He⁺ in a slit ball: Temple and Lehmann bounds

In atomic units, H = −½∇² − 2/r acts in the 3D continuum region r < 1, 0 < φ < 2π, with ψ = 0 at r = 1 and ψ = 0 on the flat part of the boundary. The wave function is regular at r = 0. Enclose E, the lowest level with the angular factor (sin θ)^(1/2) sin(φ/2). Levels are counted within that sector.

Bounds, including intermediate ones, are rounded outwards (lower ones down, upper ones up). Gaps and percentages come from the printed numbers.

If E < ρ ≤ E₂, the second level, then (H − E)(H − ρ) ≥ 0. That gives Temple's E ≥ ⟨H⟩ − variance/(ρ − ⟨H⟩) whenever ⟨H⟩ < ρ. Removing the wall at r = 1 lowers every level, to the Coulomb level n = 1/2 + 2 = 5/2, so E₂ ≥ −2²/(2·2.5²) = −0.3200. A share 0.19 of the kinetic energy holds −2/r above its level n = 3/2, −(8/9)/0.19. The other 0.81 sees the empty cavity, whose second level exceeds 24.6, so E₂ ≥ 0.81·24.6 − (8/9)/0.19 ≥ 15.24. The tangent 2/r ≤ (7/32)/r² + 32/7 turns the empty cavity's Bessel order 1 into 3/4. That function's second positive zero exceeds 6.652, so E₂ ≥ 6.652²/2 − 32/7 ≥ 17.55. Rounding down, take ρ = 17.

The angular factor is an eigenfunction of the angular Laplacian with eigenvalue −3/4. Put r = x and write the radial function as r^(1/2) f(x). On 0 < x < 1,
  Hf = [−x f″ − 3f′ − 4f]/(2x).
The measure is x³ dx, and f needs f(1) = 0. The first three basis functions are
  f₁ = 1 − x,  Hf₁ = −(1/2)/x + 2
  f₂ = x − x²,  Hf₂ = −(3/2)/x + 2 + 2x
  f₃ = x² − x³,  Hf₃ = −4 + (11/2)x + 2x²
i, j | ⟨fᵢ, fⱼ⟩ | ⟨fᵢ, Hfⱼ⟩ | ⟨Hfᵢ, Hfⱼ⟩
1, 1 | 1/60 | 7/120 | 11/24
1, 2 | 1/105 | 1/24 | 71/120
2, 2 | 1/168 | 11/280 | 107/120
1, 3 | 1/168 | 13/420 | 31/48
2, 3 | 1/252 | 1/30 | 113/112
3, 3 | 1/360 | 31/1008 | 341/280

Alone, f₁ has ⟨H⟩ = 7/2 ≈ 3.50 and variance 15.25. Subtracting 15.25/13.5 ≈ 1.13 gives E ≥ 2.37.
The 2×2 secular equation 6ε² − 147ε + 392 = 0 has roots 3.0452 and 21.455 (rounded up), so E ≤ 3.0452. Lehmann's vector, which maximizes the Temple bound, is near
  f = 5f₁ − 3f₂ = 5 − 8x + 3x²,
  Hf = 2/x + 4 − 6x,
with ⟨H⟩ = 472/155 ≈ 3.04516 and variance 0.1205. Subtracting 0.1205/13.95 ≈ 0.00864 gives E ≥ 3.03652.
The 3×3 secular equation 2ε³ − 154ε² + 2595ε − 6528 = 0 has roots 3.0437, 19.804 and 54.154 (rounded up), so E ≤ 3.0437. Lehmann's vector is near
  f = 11f₁ − 4f₂ − 2f₃ = 11 − 15x + 2x² + 2x³,
  Hf = (1/2)/x + 22 − 19x − 4x²,
with ⟨H⟩ = 8353/2738 ≈ 3.05077 and variance 0.1322. Subtracting 0.1322/13.95 ≈ 0.00948 gives E ≥ 3.04129.

More polynomials close the gap, which is given relative to Δ = E₂ − E ≈ 16.2:
functions | Ritz upper | Temple with Ritz's vector | Lehmann lower | gap/Δ | seconds
1 | 3.6 | 2.3 | 2.3 | 0.080 | 0.001
2 | 3.0452 | 3.0364 | 3.0365 | 5.4e-4 | 0.002
3 | 3.0437 | 3.0378 | 3.0414 | 1.4e-4 | 0.003
4 | 3.0431315 | 3.0431281 | 3.0431300 | 9.3e-8 | 0.004

The lower bound that each floor gives, with three functions (the last is min Hψ/ψ for a polynomial with one node):
floor | ρ | Lehmann
free atom | −0.32 | no bound
shared kinetic energy | 15.24 | 3.04057
inverse-square tangent | 17.55 | 3.04172
local energy | 19.2 | 3.04274
At ρ = 17, raising the lower bound from 3.0414 to 3.0431300 closes 75% of the 3-function gap.

The sector's lowest level of H + g/r is concave in g, with slope ⟨1/r⟩. Local-energy bounds put it above 3.2682 at g = 0.1, above 2.8167 at g = −0.1 and below 3.0432 at g = 0. The two chords give 2.250 ≤ ⟨1/r⟩ ≤ 2.265.